Bounds from closed walks for the mass-imbalanced Hubbard model on a two-dimensional net with four-rings and four sites per cell at n = 1

Spin-½ electrons move on an infinite two-dimensional lattice with sites A, B, C and D in each cell. Each cell's bonds, with the far end's cell offset in brackets, are of five types:
  α: A–D, C–D
  β: B–D, B–D(1,0)
  γ: B–B(1,1)
  δ: C–A(1,1)
  ζ: D–D(1,1)
Coordination numbers are 2 for A and C, 4 for B, and 6 for D.

  H = Σ_bonds [−t↑ T↑_ij − t↓ T↓_ij] + Σ_sites U d_i,

with T↑_ij = c†_i↑ c_j↑ + h.c., T↓_ij = c†_i↓ c_j↓ + h.c., n_i = n_i↑ + n_i↓ and d_i = n_i↑ n_i↓. Here t↑ = 1, t↓ = 0.6 and U = 12. There is n = 1 electron per site, with any magnetization, and e is the ground-state energy per site. What do closed walks prove about e and ⟨d⟩?

Bounds are rounded outwards (lower ones down, upper ones up). Gaps come from the printed bounds, as does the percentage after “at least”, which is rounded down.

The Langer–Mattis bound. The lattice is bipartite, so averaging over particle–hole conjugation makes every ⟨n_iσ⟩ = ½. Then b_iσ = (2n_i,−σ − 1)c_iσ has {b, b†} = 1 and ⟨{c, b†}⟩ = 0, so c and b obey Pauli's principle as two orbitals would. Since d = (c†b + b†c)/4 + n_σ/2, H is quadratic in them apart from U/4 per site, and a level ε of the spin-up hopping matrix gives the block [[ε, 1.875], [1.875, 0]] for spin up and 0.6 times that for spin down, with U shared in the ratio of the hoppings. Filling the negative levels gives
  e ≥ 3 − avg √(0.64ε² + 9),
where avg is the mean over that matrix's spectrum. The Fermi sea of the mean hopping in a staggered magnetic field ±Δ has ⟨d_i⟩ = ¼ − m_i², m_i being its staggered shift of ⟨n_i↑⟩. With |U|m² ≥ 2Δm − Δ²/|U|,
  e ≤ 3 + Δ²/12 − avg √(0.64ε² + Δ²).

At wave vector k the levels solve ε⁴ + (4 cos(k₁ + k₂))ε³ − (3 + 2 cos k₁ − 2 cos(2k₁ + 2k₂))ε² − (6 cos(k₁ + k₂))ε + 2 + 2 cos k₁ = 0. Let w count the walks of j steps to each site. Then Σw², averaged over the start, is M_2j = avg ε^2j.
  From A (and likewise C), by j:
    1: 1 on C(−1,−1), D. Σw² = 2.
    2: 2 on D(−1,−1), A; 1 on B(−1,0), B, C, D(1,1). Σw² = 12.
    3: 8 on D; 4 on C(−1,−1); 3 on B(−2,−1), B(−1,−1); 2 on D(−2,−2), A(−1,−1), B(0,1), A(1,1), B(1,1); 1 on D(−1,0), D(1,0), C(1,1), D(2,2). Σw² = 122.
    4: 22 on D(−1,−1); 16 on D(1,1); 14 on B(−1,0), B; 12 on A; 10 on C; 5 on B(−3,−2), B(−2,−2); 4 on 3 sites; 3 on 4 sites; 2 on 3 sites; 1 on 8 sites. Σw² = 1530.
  From B, by j:
    1: 1 on B(−1,−1), D, D(1,0), B(1,1). Σw² = 4.
    2: 4 on B; 2 on D(−1,−1), D(0,−1), D(1,1), D(2,1); 1 on B(−2,−2), B(−1,0), A, C, A(1,0), B(1,0), C(1,0), B(2,2). Σw² = 40.
    3: 11 on D, D(1,0); 9 on B(−1,−1), B(1,1); 3 on 12 sites; 2 on 4 sites; 1 on 4 sites. Σw² = 532.
    4: 40 on B; 31 on 4 sites; 18 on B(−1,0), B(1,0); 16 on B(−2,−2), B(2,2); 14 on 4 sites; 6 on 4 sites; 5 on 4 sites; 4 on 8 sites; 3 on 4 sites; 1 on 8 sites. Σw² = 7804.
  From D, by j:
    1: 1 on D(−1,−1), B(−1,0), A, B, C, D(1,1). Σw² = 6.
    2: 6 on D; 2 on B(−2,−1), B(−1,−1), C(−1,−1), B(0,1), A(1,1), B(1,1); 1 on D(−2,−2), A(−1,−1), D(−1,0), D(1,0), C(1,1), D(2,2). Σw² = 66.
    3: 14 on D(−1,−1), D(1,1); 11 on B(−1,0), B; 8 on A, C; 3 on 8 sites; 2 on C(−2,−2), A(2,2); 1 on 10 sites. Σw² = 852.
    4: 66 on D; 31 on 4 sites; 24 on D(−2,−2), D(2,2); 22 on C(−1,−1), A(1,1); 20 on D(−1,0), D(1,0); 16 on A(−1,−1), C(1,1); 6 on 4 sites; 4 on 12 sites; 3 on 4 sites; 2 on C(−3,−3), A(3,3); 1 on 6 sites. Σw² = 12018.
Carried on to j = 6, this gives M_2 = (2 × 2 + 4 + 6)/4 = 3.5, M_4 = (2 × 12 + 40 + 66)/4 = 32.5, M_6 = (2 × 122 + 532 + 852)/4 = 407, M_8 = (2 × 1530 + 7804 + 12018)/4 = 5720.5, M_10 = 85536 and M_12 = 1331215.

In x = ε², the square root has negative even derivatives and positive odd ones. So Gauss's quadrature overestimates its mean, and Radau's, with an extra node at x = 0, underestimates it.
  One Gauss node, at M_2: e ≥ 3 − √(0.64 × 3.5 + 9) ≥ −0.3527.
  One Radau node, at M_4/M_2 = 65/7 with weight M_2²/M_4 = 49/130, and Δ = 5.8: 3 + 841/300 − (81/130) × 5.8 − (49/130)√(0.64 × 65/7 + 33.64) gives e ≤ −0.1819.
More nodes are zeros of the orthogonal polynomials P_(j+1) = εP_j − a_j P_(j−1), with a_j = 3.5, 81/14, 982/189, 52612/13257, ≈5.7288, ≈4.2078. Numbers marked ≈ are rounded from exact fractions, which the later steps use. An equation with ≈ has rounded coefficients, and the nodes solve the exact one. Each sum is of weight × square root, and its bound is certified from unrounded values.
  Gauss, to M_6: 27x² − 391x + 491 = 0 at 1.388977 and 13.092505; 0.819625 × 3.144669 + 0.180375 × 4.168837 ≈ 3.329403, so e ≥ −0.3295.
  Radau, to M_8, Δ = 5.8: 491x² − 9059x + 27023 = 0 at 3.74190 and 14.70820; 0.41720 × 5.80000 + 0.46250 × 6.00290 + 0.12030 × 6.56150 ≈ 5.98545, so e ≤ −0.1821.
  Gauss, to M_10: x³ − 24.179x² + 138x − 104.18 ≈ 0 at 0.888032, 7.367502 and 15.923418; 0.701054 × 3.093273 + 0.220059 × 3.703404 + 0.078887 × 4.380752 ≈ 3.329103, so e ≥ −0.3292.
  Radau, to M_12, Δ = 5.8: x³ − 28.387x² + 215.63x − 335.76 ≈ 0 at 2.08961, 9.65537 and 16.64177; 0.28775 × 5.80000 + 0.49870 × 5.91417 + 0.15687 × 6.31026 + 0.05668 × 6.65513 ≈ 5.98545, so e ≤ −0.1821.
Walks of 16, 24 or 32 steps give −0.3291 ≤ e ≤ −0.1821, in <0.1 s. By Radau's rule the lower formula is at most −0.3290.

Anderson's bound instead spreads one cell of H − μN over equivalent terms of an operator h on the sites B00 C00 D00 A11 B11 D11, numbered from 1, and takes its lowest level over all particle numbers. Sites are named by position, so B10 is site B of cell (1,0). The best weights, at μ = 6, round to
  h = −1.2(T↓_23 + T↓_46)/2 − 1.2(T↓_13 + T↓_56)/2 − 0.6 T↓_15 − 0.6 T↓_24 − 0.6 T↓_36 − 2(T↑_23 + T↑_46)/2 − 2(T↑_13 + T↑_56)/2 − T↑_15 − T↑_24 − T↑_36 + 24(d_2 + d_4)/2 + 12(d_1 + d_5)/2 + 12(d_3 + d_6)/2 − 12(n_2 + n_4)/2 − 6(n_1 + n_5)/2 − 6(n_3 + n_6)/2.
With 0, 1, 2, … electrons the lowest levels are about 0.00, −7.33, −12.83, −17.54, −21.02, −23.46, −25.558, −23.46, −21.02, −17.54, −12.83, −7.33, 0.00. The proved minimum gives e ≥ [−25.5577 + 6 × 4]/4 ≥ −0.3895.
Below, U varies, and the best bounds' gap is relative to |upper bound|.
U | Langer–Mattis | cluster | upper bound | gap
3 | −0.7538 | −0.9493 | −0.5822 | 29%
6 | −0.5354 | −0.6489 | −0.3425 | 56%
12 | −0.3291 | −0.3895 | −0.1821 | 81%
24 | −0.1798 | −0.2108 | −0.0927 | 94%
48 | −0.0924 | −0.1081 | −0.0465 | 99%
The cluster is better in no row. At large U the two formulas tend to −4.48/|U| and −2.24/|U|.

At U = 12, a matrix-product state of bond dimension 120 on independent strips improves the upper bound to −0.1941, so at least 8% of the gap between the two 32-step bounds lies on the upper side. Thus −0.3291 ≤ e ≤ −0.1941. The lower bound comes from walks of 32 steps, by a separate certificate that is not shown. Since e is concave in U with slope ⟨d⟩, the chord to U = 48 gives ⟨d⟩ ≥ (−0.0924 + 0.1941)/36 ≥ 0.002, and that to U = 6 gives ⟨d⟩ ≤ (−0.1941 + 0.5354)/6 ≤ 0.057. Uncertified, the lower formula's slope is 0.022, and the best trial state has 0.015.